Local energies of the spin-(½, 1) Ising bond-alternating chain with single-ion anisotropy, a field along x and a staggered field along z

Each cell n ∈ ℤ has spins aₙ and bₙ of lengths ½ and 1 (ħ = 1), and

H = Σₙ [−aᶻₙbᶻₙ − 0.25 bᶻₙaᶻₙ₊₁ + 0.25 (bᶻₙ)² − 0.75 (aˣₙ + bˣₙ) + 0.5 aᶻₙ − 0.5 bᶻₙ].

Bound the ground-state energy per cell, e, by Barta's inequality with Jastrow functions.

Bounds are rounded outwards (lower ones down, upper ones and ⟨H⟩ up), but values after ≈ are rounded to the nearest. Gaps come from the printed bounds.

No off-diagonal element in the z basis is positive. The ground state is then nonnegative, so for any ψ > 0, e is an average of the local energy Hψ/ψ per cell over configurations, and at least its minimum. For spins of length s and z component m, put ψ = φ Π √binomial(2s, s + m). A step from m to m ± 1 then contributes s ∓ m in place of a square root. A pattern lists the sites in the order a₁, b₁, a₂, … and repeats. In patterns, +, 0 and − are m = 1, 0 and −1.

For φ = 1 the local energy is −1.75 on ↑+, −0.875 on ↑0, 0.5 on ↑−, −1 on ↓+, −1.375 on ↓0 and −1.4375 on ↑+↓0, and a search of all patterns finds nothing lower than −1.75.

For φ = Πₙ u^(aᶻₙ) v^(bᶻₙ) w^((bᶻₙ)²), lowering aᶻₙ multiplies φ by u⁻¹; lowering bᶻₙ, by v⁻¹ w^(−2bᶻₙ + 1) (with the values before the move).

pattern | local energy | at u = 15/16, v = 16/11, w = 12/11
↑+ | −0.625 − 0.375u⁻¹ − 0.75v⁻¹w⁻¹ | −1.4977
↑0 | 0.25 − 0.375(u⁻¹ + v⁻¹w + vw) | −1.0263
↑− | 1.625 − 0.375u⁻¹ − 0.75vw⁻¹ | 0.2250
↓+ | 0.125 − 0.75v⁻¹w⁻¹ − 0.375u | −0.6992
↓0 | −0.25 − 0.375(v⁻¹w + vw + u) | −1.4779
↓− | −0.125 − 0.75vw⁻¹ − 0.375u | −1.4766
↓0↓− | −0.1875 − 0.1875(v⁻¹w + vw) − 0.375(vw⁻¹ + u) | −1.4772

Each piece of the local energy depends on at most two consecutive spins, so a configuration is a path through overlapping words, and the lowest is a cycle. The table shows a few, including the lowest from a search of them all, the pattern ↑+, so e ≥ −1917/1280 ≈ −1.4977.

A matrix-product state of bond dimension 8 gives e ≤ −1.18356. Each row below optimizes one factor for every product of z components of its type. Distances count places in the order above. The factors printed above were simplified, so a row of the same type can do better. A gap is the distance to −1.18356 as a fraction of that bound's depth below the infinite-temperature energy of 1/6.

products | factors | e ≥ | gap | some lowest patterns | ⟨H⟩ in ψ | time
one site | 3 | −1.488 | 23% | ↑+, ↓0, ↓− | −1.105 | 0.01 s
pairs, distance ≤ 1 | 5 | −1.226 | 3.1% | ↑+, ↑−, ↓+ | −1.1809 | 0.01 s
pairs, distance ≤ 2 | 7 | −1.201 | 1.3% | ↑+, ↓0, ↑+↓+ | −1.18291 | 0.02 s
pairs, distance ≤ 3 | 9 | −1.198 | 1.1% | ↑+, ↑−, ↓0 | −1.18265 | 0.04 s
pairs, distance ≤ 4 | 11 | −1.197 | 1.0% | ↓0, ↑+↑+↓+, ↑+↑+↓0 | −1.18264 | 0.1 s
pairs, distance ≤ 5 | 13 | −1.197 | 1.0% | ↓0, ↑+↑−, ↑+↑+↓+ | not computed | 0.7 s
degree ≤ 4, distance ≤ 1 | 7 | −1.210 | 2.0% | ↑+, ↑0, ↑− | −1.1822 | 0.03 s
degree ≤ 4, distance ≤ 2 | 17 | −1.1887 | 0.38% | ↑+, ↓0, ↓− | −1.18351 | 0.07 s

So local energies and that state give −1.1887 ≤ e ≤ −1.18356. The lower bound comes from the optimized factors of the row “degree ≤ 4, distance ≤ 2”, by a separate certificate that is not printed. For comparison, locally translation-invariant density matrices on five spins give e ≥ −1.18374 (0.06 s), a gap of 0.00018, which is 29 times narrower than the 0.00514 of local energies. Altogether, with those density matrices, −1.18374 ≤ e ≤ −1.18356.